Anharmonic zero-point energy of singlet SiBr₂

In dimensionless normal coordinates q ∈ ℝ³, without rotational and Coriolis terms, model singlet SiBr₂ by H = Σωᵢ(pᵢ² + qᵢ²)/2 + V₃ + V₄ + 0.003Σqᵢ⁶, with pᵢ = −i∂ᵢ. In cm⁻¹, ω₁ = 390 (Si–Br stretch), ω₂ = 388 (Si–Br stretch) and ω₃ = 119 (bend), and

V₃ = −7.8q₁³ − 9.1q₁²q₃ − 41q₁q₂² − 2.2q₃³,
V₄ = 0.11q₁⁴ + 3.6q₁²q₂² − 0.19q₁²q₃² + 0.55q₂⁴ − 0.81q₂²q₃² + 0.079q₃⁴.

These are the leading terms, rounded, of a fit to B3LYP/def2-TZVPP gradients, and the sextic wall is added by hand. Bound the lowest eigenvalue E. All claims are about this model, not about experiment.

Bounds, including any figure marked "at least", are rounded outwards (lower ones down, upper ones up), and the threshold for t is rounded up. Widths and percentages come from the printed numbers.

The wall is needed. Without it, the potential along q = t(1, 0, 1) is 254.5t² − 19.1t³ − 0.001t⁴, negative beyond t = 13.4, so a wave packet moved out there has arbitrarily low energy.

The harmonic ground state has energy 448.5, plus ¾(0.11 + 0.55 + 0.079) + ¼(3.6 − 0.19 − 0.81) = 1.20425 from V₄ and 0.016875 from the wall. So E ≤ 449.721125. At second order, V₃'s mean slopes lower this by 32.2²/780 + 7.85²/238 = 1.588, and its three-quantum states by 0.433 (0.360 from q₁q₂²). The result, 447.700, is no bound.

For polynomials Wᵢ(q), ‖(∂ᵢ + Wᵢ)ψ‖² ≥ 0 says that pᵢ² ≥ ∂ᵢWᵢ − Wᵢ². So E ≥ L if the potential plus Σωᵢ(∂ᵢWᵢ − Wᵢ²)/2 − L is a sum of squares. A semidefinite program finds W and Gram matrices of sizes 13 and 7, which are then made exact and checked. The slack is the distance from L to the best upper bound, 447.711, relative to the 2.01 by which the harmonic state lies above that.

terms in Wᵢ | coefficients | L | slack | time
linear | 7 | 345.4 | 5090% | 100 ms
linear, and qᵢ², qᵢ³ | 12 | 407.5 | 2000% | 100 ms
any quadratic (without qᵢ³) | 17 | 444.9 | 140% | 90 ms
cubic in qᵢ and one other mode | 30 | 447.47 | 12% | 100 ms
any cubic | 33 | 447.47 | 12% | 100 ms

Ritz's method gives E ≤ 448.137 with up to 2 quanta (10 states), 447.712 with up to 4 quanta (35 states) and 447.711 with up to 6 quanta (84 states). Up to 14 quanta change none of these digits.

The last certificate's largest terms are

W₁ ≈ 0.999q₁ − 0.058 − 0.028q₂² − 0.02q₁² − 0.016q₁q₃
W₂ ≈ 1.001q₂ − 0.077q₁q₂ + 0.006q₂q₃ + 0.001q₁²q₂ − 0.001q₂q₃²
W₃ ≈ 0.998q₃ − 0.035 − 0.026q₁² − 0.019q₃² − 0.019q₂²

To first order, −41q₁q₂² calls for 2·(−41)/1166 = −0.070 as the coefficient of q₁q₂ in W₂; the optimum has −0.077. The dual program is a relaxation: it minimizes the energy over moments of q that obey just these inequalities. The next table gives the fall in L when one Wᵢ alone is kept linear, and uncertified moments for linear W / cubic W / the best Ritz state.

mode | loss | ⟨q⟩ | ⟨q²⟩ | ⟨q⁴⟩
1 (390) | 26 | 0.034 / 0.083 / 0.083 | 0.648 / 0.510 / 0.509 | 23.77 / 0.66 / 0.78
2 (388) | 17 | 0 | 0.643 / 0.503 / 0.503 | 30.53 / 0.58 / 0.76
3 (119) | 3.6 | 0.082 / 0.067 / 0.067 | 0.884 / 0.508 / 0.508 | 46.68 / 0.77 / 0.78

Of the first row's slack, the second row (one-mode terms) removes 61%, and the fourth (those and pairs of modes) 99.76%. For this model of singlet SiBr₂, 447.47 ≤ E ≤ 447.711, a width of 0.054% of E. The harmonic value 448.5 is too high by at least 0.78, and the second-order one is not excluded. With the wall raised from 0.003, the same methods give [447.61, 447.75] (width 0.14) at 0.009 and [447.75, 447.87] (width 0.12) at 0.03.

Gaps and ratios use the printed bounds unless stated. Intermediate decimals and uncertified values are each rounded from full precision. The final lower bound is the row 'any cubic', and needs its whole certificate, not just the terms printed.